Which orbitals give the best lower bound from a few operators: one C–C π bond and one C–C σ bond of the molecule C#CC1=NC1O

The molecule C₄H₃NO (SMILES C#CC1=NC1O, with its heavy atoms numbered from the left). Bond lengths in Å: C1–C2 1.21; C2–C3 1.37. We keep 4 electrons in 4 atom-centred combinations of RHF/6-31G* orbitals, and freeze the other 38. They are 1 = sp(C2→C3), 2 = sp(C3→C2), 3 = p(C1), 4 = p(C2).

Let a_p and b_p remove an up and a down electron from orbital p, and E_pq = a_p†a_q + b_p†b_q. Then H = Σ h_pq E_pq + ½ Σ (pq|rs) (E_pq E_rs − δ_qr E_ps) is defined by these rounded integrals, with h_pq = h_qp and (pq|rs) = (qp|rs) = (rs|pq). Any others are set to zero. That can drop small repulsion integrals, apart from their mean field, which we add to h. With that and the rounding, this H is only a model of the active space. Energies are in millihartree.
h11 = −1921, h22 = −1665, h33 = −1266, h44 = −1719, h12 = −633, h13 = 4, h14 = 2, h23 = −3, h24 = 7, h34 = −167
(11|11) = 866, (11|22) = 569, (11|33) = 314, (11|44) = 642, (22|22) = 885, (22|33) = 231, (22|44) = 414, (33|33) = 617, (33|44) = 358, (44|44) = 641
(12|12) = 15, (13|13) = 2, (14|14) = 83, (23|23) = 2, (24|24) = 3, (34|34) = 7
(11|12) = 10, (11|13) = 2, (11|14) = −5, (11|34) = −23, (22|12) = 6, (22|14) = −3, (22|24) = −2, (22|34) = −13, (33|12) = −4, (33|14) = −3, (33|34) = −8, (44|12) = −5, (44|14) = −4, (44|24) = 2, (44|34) = −9
(13|14) = −11, (14|23) = 4, (14|24) = 3

E₀ is the lowest energy of this finite-basis H for 4 electrons with total spin 0. ⟨H⟩ is linear in the moments γ_pq = ⟨E_pq⟩ and Γ(pq|rs) = ⟨E_pq E_rs⟩ − δ_qr γ_ps, the spin-free one- and two-electron reduced density matrices (RDMs). As H is real, we can take the state to be real, with γ_pq = γ_qp and Γ(pq|rs) = Γ(rs|pq) = Γ(qp|sr). Minimizing ⟨H⟩ over all values of the moments that meet a chosen set of necessary conditions is a semidefinite program, and gives a lower bound (the variational 2-RDM method, or bootstrap).

Our operators are the excitations E_pq, the triplet excitations M_pq = √6 b_p†a_q, the singlet pairs S_pq = b_q a_p + b_p a_q, the triplet pairs T_pq = √6 a_q a_p, the hole pairs S† and T†, and c_p = √2 a_p and c†. The square roots only clear fractions. Averaging a state over all directions of its spin leaves γ and Γ unchanged, so we always do so, for trial states too. Then γ and Γ determine the averages of our operators' products. Normal ordering gives
⟨E_pq†E_rs⟩ = δ_pr γ_qs + Γ(qp|rs)
⟨M_pq†M_rs⟩ = 3δ_pr γ_qs − Γ(qp|rs) − 2Γ(qs|rp)
⟨S_pq†S_rs⟩ = Γ(pr|qs) + Γ(ps|qr)
For holes, add 2δ_pq w_rs + 2δ_rs w_pq − δ_ps w_rq − δ_rq w_ps to each Γ(pq|rs), where w = δ − γ.

The N-representability conditions that we impose are:
- Sum rules, two for the number of electrons and one for the total spin: Σ γ_pp = 4, Σ_r Γ(pq|rr) = 3γ_pq and Σ_r Γ(pr|rq) = 0.
- Box bounds: 0 ≤ γ_pp ≤ 2, 0 ≤ Γ(pp|qq) ≤ 4, and any other γ is within ±1 and Γ within ±2.
- ⟨A†A⟩ ≥ 0 for each single operator A above.
- The square O†O has ⟨O†O⟩ ≥ 0 for every real combination O of the operators in a chosen basis, so that their moment matrix ⟨A†B⟩ is positive semidefinite. It has a block for each type of operator, and the constant 1 counts as type E. Complete blocks give the P (S, T), Q (S†, T†) and G (E, M) conditions.

This H is small enough to diagonalize, so we do that first. To make a trial state, we take the main kets of the exact lowest state, and optimize and round their amplitudes. This trial state, which we don't normalize, gives an upper bound. In its kets, pq creates the singlet pair a_p†b_q† + a_q†b_p†, and pp creates a_p†b_p†.
ψ = 100|12 34⟩ + 87|22 34⟩ + 86|11 34⟩ + 74|12 33⟩ + 69|11 33⟩ + 68|12 44⟩ + 64|22 44⟩ + 62|22 33⟩ + 57|11 44⟩ + 5|14 23⟩ − 4|33 44⟩
Its energy is U ≈ −5497.474, and its correlation energy, counted from the determinant of its most occupied natural orbitals, is 33. The orbitals hold 1.00, 1.00, 1.03 and 0.97 electrons. By the gap we mean U minus the lower bound, and by a gain or loss a rise or fall of the lower bound. We also solve with complete blocks beforehand, and use that bound and E₀ to judge our progress and decide when to stop.

We start with these operators in the basis:
Complete blocks: S, T
The bound is then −5904.

A complete block is the same condition in any orbitals, but a few operators are not, and nor are the box bounds. We add up to 12 operators in these orbitals, and then start again in localized orbitals that span the same space. To set that budget, we made a first run in each set of orbitals, not shown here. Each could go past 12 operators while its gap was still large, but had to stop once it had 24 or more. They added 17 and 12 respectively. We took the smallest number, but at least 12. At each step we look for single operators or small groups that would rule out the current minimizer, and shortlist them, mainly by cheap estimates that use ψ. We try each candidate by solving again, and keep the one that raises the bound most per operator. Those that we show or work through are picked afterwards: the winner, and a sample that favours large gains and violations. Choices are made before rounding, and ties or very near ties are broken arbitrarily. Gains, losses and computed bounds follow from the rounded gaps, so a very small gain or loss shows as zero. Moments, matrix entries, weights and other diagnostics are each rounded from unrounded values, so they can disagree in the last digits, or show as zero when small. Numbers are computed in floating point unless they are called proved. Proved bounds are rounded outwards, and the windows between them come from the printed numbers, as do percentages. By the minimizer we mean the optimal moments, taken near their analytic centre if they aren't unique.

The dual solution is a certificate: it writes ⟨H⟩ as the bound plus nonnegative terms, such as weighted squares. A term's slack is its value in ψ, so the slacks add up to the gap and show where the bound, or ψ, falls short. In a tight certificate, an operator's square can therefore have a large weight only if the operator nearly annihilates ψ. A certificate's split into squares isn't unique, so squares that we quote in different places can come from different splits.

Step 1. The gap is 407. We try 22 candidates, and show 9.
(a) The minimizer has Γ(12|33) = 1.50 (1.02 in ψ; coefficient −8 in ⟨H⟩, counting every term with this moment), Γ(12|21) = 0.00 (0.56 in ψ; coefficient 15 in ⟨H⟩), Γ(33|33) = 0.00 (0.38 in ψ), γ11 = 1 and γ33 = 1. For O = E21 − E33,
⟨O†O⟩ = [γ11 + Γ(12|21)] + [γ33 + Γ(33|33)] − 2Γ(12|33) = 1.00 + 1.00 − 3.00 = −1.00, against 0.92 in ψ.
Adding E21 and E33 gains 150.
(b) The minimizer has Γ(13|32) = 0.00 (−0.51 in ψ; coefficient 0 in ⟨H⟩), Γ(22|33) = 1.50 (1.01 in ψ), Γ(11|33) = 1.50, Γ(13|31) = 0.00 and Γ(23|32) = 0.00. For O = M13 + M23,
⟨O†O⟩ = [3γ33 − 2Γ(11|33) − Γ(13|31)] + [3γ33 − 2Γ(22|33) − Γ(23|32)] − 2[2Γ(12|33) + Γ(13|32)] = 0.00 + 0.00 − 6.00 = −6.00, against 0.03 in ψ.
Adding M13 and M23 gains 339.
(c) The minimizer has Γ(12|43) = 1.50 (0.92 in ψ; coefficient 0 in ⟨H⟩), Γ(22|44) = 1.50 (0.99 in ψ), Γ(13|42) = 0.00 (−0.48 in ψ; coefficient 0 in ⟨H⟩), γ22 = 1 and Γ(24|42) = 0.00. For O = M31 + M42,
⟨O†O⟩ = [3γ11 − 2Γ(11|33) − Γ(13|31)] + [3γ22 − 2Γ(22|44) − Γ(24|42)] − 2[2Γ(12|43) + Γ(13|42)] = 0.00 + 0.00 − 6.00 = −6.00, against 0.17 in ψ.
Adding M31 and M42 gains 247.
Gains from other candidates: E12, E22 and E43 → 187; M13 and M24 → 252; M32 and M42 → 272; S12† and S22† → 282; S33† and S34† → 320; S33†, S34† and S44† → 345.
We keep M13 and M23. The operator M23 + M13 puts an electron into the bonding combination of sp(C3→C2) and sp(C2→C3), φ2 + φ1 (where φ_p is orbital p), which already holds 1.99 electrons. So its square averages to only 0.026 in ψ, against 1.6 for M23 alone. The new certificate has M23 in the square of M13 + 0.97 M23, with weight 66.

In tables, O combines the new operators, and perhaps some already in the basis, so that its square has a negative average at the minimizer.

Step 2. The gap is 68.2. We try 22 candidates, and show 7.
Terms with most slack, taking at most one from each block: the square of S22 + 0.83 S44 − 0.49 S12 + 0.37 S11 + … with weight 36 has 34; the square of T14 − 0.81 T24 + 0.35 T12 + 0.28 T23 + … with weight 49 has 7.
The off-diagonal moments that lower the minimizer's energy most, relative to ψ, are Γ(14|14) = −0.38 (−0.01 in ψ; coefficient 83 in ⟨H⟩), Γ(14|23) = −0.59 (0.01 in ψ; coefficient 8 in ⟨H⟩), Γ(22|34) = 1.06 (0.95 in ψ; coefficient −26 in ⟨H⟩) and Γ(14|22) = 0.44 (0.00 in ψ; coefficient −6 in ⟨H⟩).
add | O | ⟨O†O⟩ | in ψ | gain
E13, E23, E41 | E13 + 0.9 E41 + 0.8 E23 | −1.3 | 0.46 | 18.7
M14 | M23 + 0.9 M14 | −0.31 | 0.17 | 4.6
M32 | M13 + 0.9 M23 − 0.7 M32 | −1.8 | 0.73 | 17.4
M32, M42 | M42 − 0.8 M13 + 0.7 M32 | −4.2 | 1.2 | 33.5
M41 | M13 + M23 − M41 | −5.1 | 1.7 | 20.0
M42 | M42 − 0.9 M13 − 0.8 M23 | −4.4 | 1.6 | 19.9
S12†, S34†, S44† | S44† + 0.8 S12† + 0.8 S34† | −2.7 | 0.72 | 29.5
We keep M41, which moves an electron from sp(C2→C3) to p(C2) and flips its spin. The new certificate has M41 in the square of M13 + 0.97 M23 − 0.05 M41, with weight 70, and its cross terms with M41 supply 6.2 of the coefficient 8 of Γ(14|23) in ⟨H⟩.

Step 3. The gap is 48.2. We try 23 candidates.
Terms with most slack: the square of S24 − 0.97 S13 − 0.49 S23 + 0.11 S22 + … with weight 72 has 17; the square of T14 − 0.77 T24 + 0.23 T34 + 0.23 T12 + … with weight 58 has 8.
Off the diagonal, the energy is lowered most by Γ(14|14) = −0.09 (−0.01 in ψ; coefficient 83 in ⟨H⟩), Γ(22|34) = 1.08 (0.95 in ψ; coefficient −26 in ⟨H⟩), Γ(14|22) = 0.41 (0.00 in ψ; coefficient −6 in ⟨H⟩) and Γ(11|14) = 0.22 (0.00 in ψ; coefficient −10 in ⟨H⟩).
As a check, we then solve for each operator not yet in block M, with these gains: M11 → 1.2; M12 → 1.3; M14 → 10.7; M21 → 1.3; M22 → 1.3; M24 → 11.7; M31 → 0.1; M32 → 4.2; M33 → 1.2; M34 → 1.2; M42 → 2.2; M43 → 1.2; M44 → 1.3.
The best of these is also the best of our candidates. We keep M24, which moves an electron from p(C2) to sp(C3→C2) and flips its spin. The new certificate has M24 in the square of M13 + 0.67 M23 + 0.36 M24 − 0.06 M41, with weight 65.

Step 4. The gap is 36.5. We try 22 candidates, and show 9.
add | O | ⟨O†O⟩ | in ψ | gain
E31, E41 | E31 + 0.8 E41 | −0.10 | 0.061 | 2.2
M11 | M13 + M23 + 0.6 M11 | −0.90 | 0.63 | 1.0
M11, M14, M21 | M21 + 0.9 M24 + 0.8 M11 + 0.7 M14 | −4.5 | 0.07 | 14.2
M11, M21 | M21 + 0.9 M24 + 0.8 M11 + 0.7 M13 | −4.3 | 0.17 | 8.8
M14 | M14 + 0.9 M24 + 0.4 M23 − 0.3 M41 | −0.10 | 0.28 | 1.7
M33 | M24 + 0.9 M13 − 0.5 M33 | −0.61 | 0.65 | 1.0
M43 | M13 + M23 − M43 | −2.4 | 1.2 | 1.0
S12†, S13†, S22† | S22† + 0.8 S12† − 0.8 S13† | −1.2 | 0.35 | 7.0
S12†, S22† | S22† + 0.7 S12† | −0.30 | 0.040 | 6.3
We keep M11, M14 and M21. The operator M11 + M21 puts an electron into the bonding combination of sp(C2→C3) and sp(C3→C2), φ1 + φ2, which already holds 1.99 electrons. So its square averages to only 0.027 in ψ, against 1.7 for M11 alone. The new certificate has M11 in the square of M21 + 0.79 M11 − 0.01 M13 + …, with weight 44, and its cross terms with M11 supply 2.1 of the coefficient 4 of Γ(11|13) in ⟨H⟩.

Step 5. The gap is 22.31. We try 22 candidates.
Off the diagonal, the energy is lowered most by Γ(14|14) = −0.06 (−0.01 in ψ; coefficient 83 in ⟨H⟩), Γ(14|32) = −0.60 (−0.47 in ψ; coefficient 8 in ⟨H⟩) and Γ(12|12) = 0.39 (0.44 in ψ; coefficient 15 in ⟨H⟩).
As a check, we then solve for each operator not yet in block M, with these gains: M12 → 3.19; M22 → 3.17; M31 → 0.75; M32 → 0.32; M33 → 0.01; M34 → 0.05; M42 → 0.03; M43 → 0.24; M44 → 0.00.
The best of these is also the best of our candidates. We keep M12, which moves an electron from sp(C3→C2) to sp(C2→C3) and flips its spin. The operator M12 − M11 takes an electron from the antibonding combination of sp(C3→C2) and sp(C2→C3), φ2 − φ1, which holds only 0.008 electrons. So its square averages to only 0.026 in ψ, against 1.3 for M12 alone. The new certificate has M12 in the square of M12 − 0.63 M11 + 0.22 M21 + …, with weight 85, and its cross terms with M12 supply −323 of the coefficient −1266 of γ12 in ⟨H⟩.

Step 6. The gap is 19.12. We try 18 candidates, and show 6.
Terms with most slack: the square of T14 − 0.84 T24 + 0.48 T23 − 0.38 T13 + … with weight 45 has 4.6; the square of M13 + 0.87 M23 + 0.43 M24 + 0.4 M14 + … with weight 71 has 4.2; the square of S12 − 0.93 S44 − 0.73 S11 − 0.61 S22 + … with weight 86 has 3.2.
add | O | ⟨O†O⟩ | in ψ | gain
E11, E21, E33, E43 | E33 − 0.9 E11 − 0.5 E21 + 0.5 E43 | −0.19 | 0.11 | 6.29
M31 | M31 + 0.9 M41 − 0.8 M24 − 0.7 M14 | −0.23 | 0.17 | 0.64
M32 | M41 − 0.9 M24 + 0.9 M32 − 0.7 M14 | −0.24 | 0.23 | 0.44
M42 | M42 − 0.8 M41 + 0.5 M13 − 0.4 M14 | −0.047 | 0.10 | 0.46
S14†, S24† | S14† + 0.8 S24† | −0.033 | 0.016 | 1.37
S33†, S34† | S33† + 0.7 S34† | −0.077 | 0.0008 | 1.70
We keep E11, E21, E33 and E43. The new certificate has E43 in the square of E33 − 0.91 E11 − 0.65 E21 + 0.55 E43, with weight 52.

With 12 operators added, the bound is −5510.30 and the gap is 12.83.

The sum-of-squares certificate for the conditions that we chose, rounded to rational numbers and verified in exact arithmetic, proves E₀ ≥ −5510.31. These are some of its main squares:
weight | operator | slack
196 | S12 − 0.63 S22 − 0.56 S11 + … | 0.9
121 | S33 − 0.75 S34 + … | 0.2
87 | M11 + 0.7 M21 − 0.49 M12 + … | 0.8
The operator S12 − S22 takes an electron from the antibonding combination of sp(C2→C3) and sp(C3→C2), φ1 − φ2, which holds only 0.008 electrons. So its square averages to only 0.015 in ψ, against 1.1 for S12 alone.

With the trial state, we have proved −5510.31 ≤ E₀ ≤ −5497.47, a window of 12.84, or 39% of ψ's correlation energy. Our earlier diagonalization gave E₀ ≈ −5497.56, so the lower bound is off by 12.75 and the upper by 0.09.

Now take localized orbitals. In terms of the first set of orbitals χ, they are:
1 = σ(C2–C3) ≈ 0.71χ1 + 0.71χ2
2 = π(C1–C2) ≈ 0.72χ3 + 0.69χ4
3 = π*(C1–C2) ≈ 0.69χ3 − 0.72χ4
4 = σ*(C2–C3) ≈ 0.71χ1 − 0.71χ2
The integrals are rounded afresh, so E₀ may change a little:
h11 = −2427, h22 = −1652, h33 = −1333, h44 = −1158, h12 = 2, h13 = −4, h14 = −127, h23 = 232, h24 = 2, h34 = 2
(11|11) = 752, (11|22) = 374, (11|33) = 418, (11|44) = 708, (22|22) = 483, (22|33) = 487, (22|44) = 382, (33|33) = 518, (33|44) = 428, (44|44) = 721
(12|12) = 19, (13|13) = 28, (14|14) = 153, (23|23) = 135, (24|24) = 14, (34|34) = 29
(11|13) = 4, (11|14) = −3, (11|23) = −127, (11|34) = 3, (22|14) = 72, (22|24) = −2, (22|34) = 3, (33|14) = 84, (33|23) = −11, (33|24) = −2, (33|34) = 4, (44|13) = 3, (44|14) = −7, (44|23) = −127, (44|34) = 3
(12|13) = −22, (12|24) = 14, (12|34) = −22, (13|24) = −18, (13|34) = 27, (14|23) = −36, (14|34) = 2, (24|34) = −18

As before, we first diagonalize H, solve with complete blocks, and make a trial state:
ψ = 100|11 22⟩ − 16|11 33⟩ − 6|22 44⟩ − 2|12 34⟩ + |33 44⟩
Its energy is U ≈ −5497.407, and its correlation energy, counted from its first ket, is 32. The orbitals hold 1.99, 1.95, 0.05 and 0.01 electrons.

With the same starting basis, the bound is −5599.7.

Step 1. The gap is 102.3. We try 22 candidates, and show 9.
Slack in each block or other part of the certificate, leaving out any that rounds to zero: single operators 2, S 93, T 7.
Terms with most slack: the square of S44 + 0.84 S33 + 0.63 S22 + 0.58 S23 + … with weight 22 has 41.
Off the diagonal, the energy is lowered most by Γ(11|23) = 0.24 (0.00 in ψ; coefficient −254 in ⟨H⟩), Γ(12|12) = −1.90 (0.00 in ψ; coefficient 19 in ⟨H⟩), Γ(14|23) = 0.30 (0.04 in ψ; coefficient −72 in ⟨H⟩) and Γ(14|14) = −0.22 (−0.12 in ψ; coefficient 153 in ⟨H⟩).
add | O | ⟨O†O⟩ | in ψ | gain
E12, E21 | E12 + E21 | −3.7 | 0.06 | 30.7
E13, E21 | E13 − 0.9 E21 | −0.41 | 0.044 | 12.2
M11, M23 | M11 + 0.9 M23 | −1.1 | 0.13 | 40.5
M12, M13 | M12 + M13 | −1.4 | 0.02 | 44.3
M12, M21 | M12 − M21 | −11 | 0.2 | 31.1
M14, M22 | M14 − 0.8 M22 | −0.26 | 0.027 | 4.5
M22, M23 | M22 − M23 | −1.4 | 0.16 | 41.1
S11†, S22† | S11† + S22† | −7.5 | 0.11 | 31.2
S12†, S13† | S12† − S13† | −0.90 | 0.011 | 44.6
We keep S12† and S13†. Since S13† puts an electron into the nearly full σ(C2–C3), it nearly annihilates ψ, and its square averages to only 0.0078 there. The new certificate has S13† in the square of S13† − 0.62 S12†, with weight 107, and its cross terms with S13† supply −133 of the coefficient −254 of Γ(11|23) in ⟨H⟩.

Step 2. The gap is 57.7. We try 23 candidates, and show 6.
Terms with most slack: the square of S44 − 0.49 S14 + 0.46 S11 − 0.4 S23 + … with weight 35 has 33.
Off the diagonal, the energy is lowered most by γ23 = −0.08 (0.00 in ψ; coefficient 464 in ⟨H⟩), Γ(12|12) = −1.95 (0.00 in ψ; coefficient 19 in ⟨H⟩), Γ(14|23) = 0.36 (0.04 in ψ; coefficient −72 in ⟨H⟩) and Γ(14|22) = −0.15 (0.00 in ψ; coefficient 144 in ⟨H⟩).
add | O | ⟨O†O⟩ | in ψ | gain
E12, E21 | E12 + E21 | −3.9 | 0.06 | 27.7
S11†, S22† | S11† + S22† | −7.7 | 0.11 | 28.1
M12, M21 | M12 − M21 | −12 | 0.2 | 28.1
M13, M21 | M21 + 0.9 M13 | −0.49 | 0.15 | 2.6
M21, M24 | M21 − M24 | −0.59 | 0.15 | 6.1
S24† | S12† + S24† | −0.37 | 0.054 | 9.3
We keep S11† and S22†. Since S22† puts an electron into the nearly full π(C1–C2), it nearly annihilates ψ, and its square averages to only 0.10 there. The new certificate has S22† in the square of S11† + 0.58 S22† + 0.22 S12† + …, with weight 6.3, and its cross terms with S22† supply 15 of the coefficient 19 of Γ(12|12) in ⟨H⟩.

Step 3. The gap is 29.62. We try 22 candidates, and show 8.
Terms with most slack: the square of S44 − 0.76 S14 − 0.55 S23 + 0.33 S33 + … with weight 158 has 10; the square of T34 + 0.11 T12 − 0.06 T24 − 0.03 T23 + … with weight 81 has 6.
Off the diagonal, the energy is lowered most by Γ(14|22) = −0.17 (0.00 in ψ; coefficient 144 in ⟨H⟩), Γ(14|23) = 0.37 (0.04 in ψ; coefficient −72 in ⟨H⟩) and Γ(14|14) = −0.24 (−0.12 in ψ; coefficient 153 in ⟨H⟩).
add | O | ⟨O†O⟩ | in ψ | gain
E13, E21 | E13 − 0.9 E21 | −0.087 | 0.044 | 0.58
E14, E23, E32 | E14 − 0.8 E23 − 0.3 E32 | −0.16 | 0.056 | 3.46
E21, E24 | E21 + E24 | −0.13 | 0.054 | 3.64
E21, E24, E31 | E24 + 0.8 E21 + 0.1 E31 | −0.14 | 0.062 | 5.08
M11, M14, M22 | M14 + 0.8 M11 − 0.7 M22 | −0.77 | 0.034 | 7.74
M14, M22 | M14 − M22 | −0.45 | 0.029 | 7.14
S14† | S11† − S14† | −0.41 | 0.015 | 9.54
S24† | S12† + S24† | −0.31 | 0.054 | 8.06
We keep S14†, which puts a singlet pair into σ(C2–C3) and σ*(C2–C3).

Step 4. The gap is 20.08. We try 22 candidates, and show 9.
Slack by part: single operators 2.6, S 8.7, S† 1.7, T 7.1.
Terms with most slack: the square of S44 − 0.6 S23 + 0.37 S33 + 0.14 S11 + … with weight 212 has 6; the square of T34 + 0.11 T12 + … with weight 85 has 6; the square of M12 with weight 85 has 1.8.
(a) The minimizer has Γ(12|12) = −0.028 (0.000 in ψ; coefficient 19 in ⟨H⟩), Γ(13|13) = −0.05 (0.00 in ψ; coefficient 28 in ⟨H⟩), Γ(11|11) = 1.964 (1.990 in ψ), γ11 = 1.973, γ22 = 1.946, γ33 = 0.06, Γ(22|22) = 1.937, Γ(23|23) = −0.32 and Γ(33|33) = 0.05. For O = S22† + 0.8 S11† + 0.2 S33†,
⟨O†O⟩ = [4 − 4γ22 + 2Γ(22|22)] + 0.64[4 − 4γ11 + 2Γ(11|11)] + 0.04[4 − 4γ33 + 2Γ(33|33)] + 3.2Γ(12|12) + 0.8Γ(23|23) + 0.64Γ(13|13) = 0.090 + 0.023 + 0.154 − 0.090 − 0.256 − 0.032 = −0.111, against 0.015 in ψ.
Adding S33† gains 0.74.
(b) The minimizer has Γ(12|13) = 0.072 (0.00 in ψ; coefficient −44 in ⟨H⟩), γ33 = 0.057, Γ(11|22) = 3.89, Γ(11|33) = 0.07, Γ(12|21) = −1.94 and Γ(13|31) = −0.03. For O = M13 + 0.9 M21,
⟨O†O⟩ = [3γ33 − 2Γ(11|33) − Γ(13|31)] + 0.81[3γ11 − 2Γ(11|22) − Γ(12|21)] − 5.4Γ(12|13) = 0.06 + 0.06 − 0.39 = −0.27, against 0.12 in ψ.
Adding M13 and M21 gains 0.71.
(c) The minimizer has Γ(14|23) = 0.40 (0.04 in ψ; coefficient −72 in ⟨H⟩), γ44 = 0.024, Γ(14|14) = −0.22, Γ(14|32) = 0.02, Γ(14|41) = 0.000 and Γ(23|32) = 0.00. For O = E14 − 0.2 E32 + 0.1 E41,
⟨O†O⟩ = [γ44 + Γ(14|41)] + 0.04[γ22 + Γ(23|32)] + 0.01[γ11 + Γ(14|41)] − 0.4Γ(14|23) + 0.2Γ(14|14) − 0.04Γ(14|32) = 0.024 + 0.078 + 0.020 − 0.160 − 0.044 − 0.001 = −0.083, against 0.067 in ψ.
Adding E14, E32 and E41 gains 8.35.
Gains from other candidates: E14, E23 and E32 → 5.61; E14 and E32 → 3.06; M12 and M13 → 0.40; M12 and M21 → 0.51; M13, M21 and M42 → 1.39; S23† → 1.90.
We keep E14, E32 and E41. To see why E14 and E41 go together, note that E14|22 44⟩ = E41|11 22⟩. These kets have amplitudes −6 and 100 in ψ, so they cancel in E14 + 0.06 E41. Its square averages to 0.00078 in ψ, against 0.0080 for E14 alone. The new certificate has E41 in the square of E14 + 0.1 E41 − 0.04 E32, with weight 402, and its cross terms with E41 supply 79 of the coefficient 153 of Γ(14|14) in ⟨H⟩.

Step 5. The gap is 11.73. We try 22 candidates, and show 7.
Terms with most slack: the square of S23 − 0.69 S44 − 0.61 S33 − 0.12 S11 + … with weight 130 has 3.5; the square of E14 + 0.1 E41 − 0.04 E32 with weight 402 has 1.7; the square of M12 with weight 69 has 1.5.
(a) The minimizer has Γ(12|13) = 0.072 (0.00 in ψ; coefficient −44 in ⟨H⟩), γ11 = 1.979, γ22 = 1.94, γ33 = 0.06, Γ(11|11) = 1.96, Γ(22|33) = 0.00 and Γ(23|32) = 0.00. For O = S11† − S23†,
⟨O†O⟩ = [4 − 4γ11 + 2Γ(11|11)] + [2 − γ22 − γ33 + Γ(22|33) + Γ(23|32)] − 4Γ(12|13) = 0.00 + 0.00 − 0.29 = −0.29, against 0.015 in ψ.
Adding S23† gains 2.03.
(b) The minimizer has Γ(11|11) = 1.960 (1.990 in ψ), Γ(14|14) = −0.19 (−0.12 in ψ; coefficient 153 in ⟨H⟩), γ44 = 0.02 and Γ(44|44) = 0.02. For O = S11† + 0.1 S44†,
⟨O†O⟩ = [4 − 4γ11 + 2Γ(11|11)] + 0.01[4 − 4γ44 + 2Γ(44|44)] + 0.4Γ(14|14) = 0.004 + 0.040 − 0.076 = −0.032, against 0.0063 in ψ.
Adding S44† gains 2.74.
Gains from other candidates: E23 → 1.83; M12 and M24 → 0.20; M12 and M43 → 1.35; M13 and M21 → 0.94; M13, M21 and M34 → 1.60.
We keep S44†, which puts a singlet pair into σ*(C2–C3). Note that S11†|22 44⟩ = S44†|11 22⟩. These kets have amplitudes −6 and 100 in ψ, so they cancel in S11† + 0.06 S44†. Its square averages to less than 0.00001 in ψ, against 0.014 for S11† alone. The new certificate has S44† in the square of S11† − 0.09 S14† + 0.08 S44† + 0.04 S22† + …, with weight 125, and its cross terms with S44† supply 38 of the coefficient 153 of Γ(14|14) in ⟨H⟩.

Step 6. The gap is 8.99. We try 22 candidates, and show 7.
Off the diagonal, the energy is lowered most by γ14 = 0.029 (0.000 in ψ; coefficient −254 in ⟨H⟩), Γ(14|14) = −0.154 (−0.120 in ψ; coefficient 153 in ⟨H⟩), Γ(14|32) = 0.05 (−0.01 in ψ; coefficient −72 in ⟨H⟩) and Γ(14|23) = 0.09 (0.04 in ψ; coefficient −72 in ⟨H⟩).
add | O | ⟨O†O⟩ | in ψ | gain
E23 | E14 − E23 − 0.2 E32 | −0.11 | 0.013 | 1.64
M11, M33 | M33 − 0.7 M11 | −0.011 | 0.0069 | 0.11
M12, M43 | M12 + 0.4 M43 | −0.021 | 0.045 | 0.26
M13, M21 | M13 + 0.8 M21 | −0.26 | 0.10 | 0.99
S23† | S23† − 0.9 S11† | −0.25 | 0.012 | 1.91
S24† | S13† − 0.4 S24† | −0.0075 | 0.0090 | 0.61
S33† | S22† + 0.5 S11† + 0.2 S33† | −0.032 | 0.010 | 0.81
We keep S23†, which puts a singlet pair into π(C1–C2) and π*(C1–C2).

Steps 7 and 8, showing only what we keep:
step | gap | add | O | ⟨O†O⟩ | in ψ | gain
7 | 7.08 | E23 | E23 − 0.9 E14 + 0.2 E32 | −0.092 | 0.012 | 1.53
8 | 5.55 | S33† | S11† + 0.9 S22† + 0.2 S33† + 0.1 S44† | −0.046 | 0.019 | 0.99

With 12 operators added, the bound is −5501.97 and the gap is 4.56.

The sum-of-squares certificate for the conditions that we chose, rounded to rational numbers and verified in exact arithmetic, proves E₀ ≥ −5501.97. These are some of its main squares:
weight | operator | slack
496 | E14 + 0.07 E41 − 0.03 E32 − 0.03 E23 | 0.21
144 | S33 + 0.39 S23 + 0.16 S22 + 0.11 S14 + … | 0.32
66 | E23 + 0.16 E32 − 0.03 E41 | 0.01

With the trial state, we have proved −5501.97 ≤ E₀ ≤ −5497.40, a window of 4.57, or 14% of ψ's correlation energy. Our earlier diagonalization gave E₀ ≈ −5497.83, so the lower bound is off by 4.14 and the upper by 0.43.

Each set of orbitals has its own trial state, and complete blocks would leave them gaps of 1.393 and 1.674. So to compare them, we give how far each gap is above that:
operators added, at most | atom-centred orbitals | localized orbitals
0 | 406 | 100.6
2 | 66.8 | 56.0
5 | 35.1 | 18.41
7 | 20.92 | 18.41
10 | 17.73 | 5.41
12 | 11.44 | 2.89